Six quantum particles joined as a network of 9 bonds: bounds from springs

Six distinguishable particles of mass 1, except that number 6 has mass 4, move in the two-dimensional continuum at zero total momentum. They are bonded along 12, 13, 14, 15, 23, 24, 26, 34, 36, and H = Σpᵢ²/2mᵢ + Σ_bonds v(r), with ħ = 1. Bound the ground-state energy E for v = −1/√r and v = r.

Bounds are rounded outwards (lower ones down, upper ones up), and the constants in their formulas in the safe direction. Percentages come from the printed numbers.

If the kinetic energy is at least Σap², with each p conjugate to its bond, then E is at least the sum of the lowest levels e(a) of ap² + v. The naive split divides each particle's 1/2m equally among its bonds. Any springs kr²/2 on the bonds give a split that wastes nothing: if their ground state has ⟨r²⟩ = D on a bond, then a = kD²/2 and p = Σₗ⟨rₗ·r⟩pₗ/⟨r²⟩ (optimized Hall–Post). In the tables D, a and e are rounded down in turn, and sums count each bond of a row. For k = 1 the normal modes' z = ω² solve (z − 5)(2z⁴ − 23z³ + 84z² − 103z + 36) = 0, and are 0.590, 1.34, 4.37, 5, 5.20, so Σω = ΣD ≈ 8.533.
bonds | naive a | D | a
12, 13 | 1/8 + 1/8 = 1/4 | 0.93263 | 0.43489
14 | 1/8 + 1/6 = 7/24 | 0.97540 | 0.47570
15 | 1/8 + 1/2 = 5/8 | 1.30267 | 0.84847
23 | 1/8 + 1/8 = 1/4 | 0.89442 | 0.39999
24, 34 | 1/8 + 1/6 = 7/24 | 0.96010 | 0.46089
26, 36 | 1/8 + 1/16 = 3/16 | 0.78768 | 0.31021

For v = −1/√r, scaling gives e(a) ≥ −0.645655/a^(1/3). The best springs obey k ∝ 1/D^(5/4), solved by iteration (0.04 s) and rounded.
bond | naive e | e at k = 1 | tuned k | D | a | e
12 (×2) | −1.0250 | −0.8522 | 0.67 | 1.1402 | 0.4355 | −0.8519
14 | −0.9736 | −0.8271 | 0.6 | 1.2433 | 0.4637 | −0.8342
15 | −0.7552 | −0.6821 | 0.25 | 2.5032 | 0.7832 | −0.7005
23 | −1.0250 | −0.8763 | 0.77 | 1.0179 | 0.3989 | −0.8771
24 (×2) | −0.9736 | −0.8359 | 0.65 | 1.1682 | 0.4435 | −0.8467
26 (×2) | −1.1281 | −0.9538 | 1 | 0.8275 | 0.3423 | −0.9230
Summing over bonds gives E ≥ −9.0072 (naive), −7.6693 (k = 1) and −7.6550 (tuned k). Parabolas α + 0.297 kr²/2 that touch v lie above it, so envelope theory gives Σα + Σω ≤ −9.3381 + 6.8574 × √0.297, and E ≤ −5.6009. A Gaussian with variances sD has ⟨H⟩ ≤ 1.7144/s − 8.9584/s^(1/4), so E ≤ −7.3447 at s = 0.7. Write it as exp(−ρ²/4s). Any function of this hyperradius ρ sees at most −0.68576∇² − 15.415/√ρ in 10 dimensions, the operator that reproduces those terms, so E ≤ −7.4160. A sum of 50 Gaussians reaches −7.5157 (11 s).
Thus −7.6550 ≤ E ≤ −7.5157. Relative to the best upper bound, the three splits fall short by 20%, 2.0% and 1.9%, and the envelope misses by 25%. Tuning the springs closes 9% of the gap left at k = 1.

For v = r, scaling gives e(a) ≥ 1.73721 a^(1/3). The best springs obey k ∝ 1/√D, solved by iteration (0.04 s) and rounded.
bond | naive e | e at k = 1 | tuned k | D | a | e
12 (×2) | 1.094 | 1.31617 | 0.9 | 0.98317 | 0.43498 | 1.31626
14 | 1.152 | 1.35611 | 0.88 | 1.03843 | 0.47446 | 1.35493
15 | 1.485 | 1.64461 | 0.73 | 1.51240 | 0.83488 | 1.63578
23 | 1.094 | 1.27997 | 0.93 | 0.92747 | 0.39999 | 1.27997
24 (×2) | 1.152 | 1.34189 | 0.89 | 1.01191 | 0.45566 | 1.33679
26 (×2) | 0.994 | 1.17599 | 1 | 0.79836 | 0.31868 | 1.18659
Summing over bonds gives E ≥ 10.211 (naive), 11.94879 (k = 1) and 11.94996 (tuned k). Parabolas α + 1.16 kr²/2 that touch v lie above it, so envelope theory gives Σα + Σω ≤ 4.333 + 8.049 × √1.16, and E ≤ 13.003. A Gaussian with variances sD has ⟨H⟩ ≤ 2.01203/s + 11.2722 √s, so E ≤ 11.995 at s = 0.503. Functions of its hyperradius see at most −0.804812∇² + 3.65467 ρ in 10 dimensions, so E ≤ 11.982. A sum of 50 Gaussians reaches 11.969 (2.6 s).
Thus 11.94996 ≤ E ≤ 11.969. Relative to the best upper bound, the three splits fall short by 15%, 0.17% and 0.16%, and the envelope misses by 8.6%. Tuning the springs closes 6% of the gap left at k = 1.